A ring of 24 squares around 1/6 of a flux quantum

· A B · · ·
C D E · · ·
F G H I J ·
K L ○ M N ·
O P ○ Q R S
T U V W X ·

A flux f = 1/6 threads the hole ○, and the lettered unit squares are field-free, with Neumann walls. Bound the lowest eigenvalue λ₁ of the continuum magnetic Laplacian.

Bounds, including those on the difference between two levels, are rounded outwards (lower ones down, upper ones up). Gaps and that difference come from the printed bounds.

For an upper bound, let ψ have constant modulus, and let its phase change only across the strips from the hole to the outside: V of length 1; KL, MN and OP of length 2; BEH and QRS of length 3. They add like resistors, to Σ1/length = 19/6, so λ₁ ≤ (π/3)²/(24×19/6) ≤ 0.0145.

From below, split ψ into its means on the squares and a remainder, which costs at least π². That gives 1/λ₁ ≤ 1/a + 1/π², where a is the lowest level of the squares' graph Laplacian, with the phase π/3 on UV. Less 0.00617, that matrix has these Gaussian pivots:

square | neighbours | diagonal | pivot
A | B D | 1.99383 | 1.994
B | A E | 1.99383 | 1.492
C | D F | 1.99383 | 1.994
D | A C E G | 3.99383 | 2.822
E | B D H | 2.99383 | 1.691
F | C G K | 2.99383 | 2.370
G | D F H L | 3.99383 | 2.854
H | E G I | 2.99383 | 1.752
I | H J M | 2.99383 | 2.423
J | I N | 1.99383 | 1.581
K | F L O | 2.99383 | 2.405
L | G K P | 2.99383 | 1.783
M | I N Q | 2.99383 | 2.450
N | J M R | 2.99383 | 1.694
O | K P T | 2.99383 | 2.407
P | L O U | 2.99383 | 1.706
Q | M R W | 2.99383 | 2.417
R | N Q S X | 3.99383 | 2.681
S | R | 0.99383 | 0.621
T | O U | 1.99383 | 1.398
U | P T V | 2.99383 | 1.142
V | U W | 1.99383 | 1.118
W | Q V X | 2.99383 | 1.401
X | R W | 1.99383 | 8.3×10⁻⁵

All 24 are positive, so a > 0.00617 and λ₁ ≥ 0.00616. On Crouzeix–Raviart triangles of diameter h:

h | edges | Liu's bound | linear Ritz | gap/Ritz | time
1 | 159 | 0.00667 | 0.00821 | 19% | 40 ms
1/2 | 606 | 0.00707 | 0.00770 | 8.2% | 60 ms
1/4 | 2364 | 0.00725 | 0.00750 | 3.3% | 0.1 s
1/8 | 9336 | 0.007325 | 0.007424 | 1.3% | 0.5 s

Given Liu's bound on a higher level, Lehmann–Goerisch with quartic elements encloses two.

f | graph bound | given | λ₁ | λ₂ | strips' bound
1/12 | 0.00154 | λ₃ ≥ 0.316 | 0.001856 to 0.001857 | 0.1777 to 0.1778 | π²/2736 ≤ 0.00361
1/6 | 0.00616 | λ₃ ≥ 0.33 | 0.007374 to 0.007375 | 0.1602 to 0.1603 | π²/684 ≤ 0.0145
1/4 | 0.0136 | λ₃ ≥ 0.347 | 0.01637 to 0.01638 | 0.1379 to 0.1381 | π²/304 ≤ 0.0325
1/3 | 0.0237 | λ₃ ≥ 0.362 | 0.02843 to 0.02844 | 0.1149 to 0.1150 | π²/171 ≤ 0.0578
5/12 | 0.0353 | λ₃ ≥ 0.372 | 0.04225 to 0.04226 | 0.09402 to 0.09403 | 25π²/2736 ≤ 0.0902
1/2 | 0.0429 | λ₃ ≥ 0.375 | 0.05099 to 0.05100 | 0.08284 to 0.08285 | π²/76 ≤ 0.130

At f = 1/2 they avoid crossing by 0.0318 to 0.0319, and the lower quartic state has these probabilities, in percent and uncertified:

  · 8.1 8.0   ·   ·   ·
7.3 7.4 7.2   ·   ·   ·
6.4 6.4 5.9 4.5 3.9   ·
5.1 4.9   ○ 3.1 3.0   ·
3.6 3.1   ○ 1.6 2.0 2.2
2.6 1.6 0.2 0.6 1.3   ·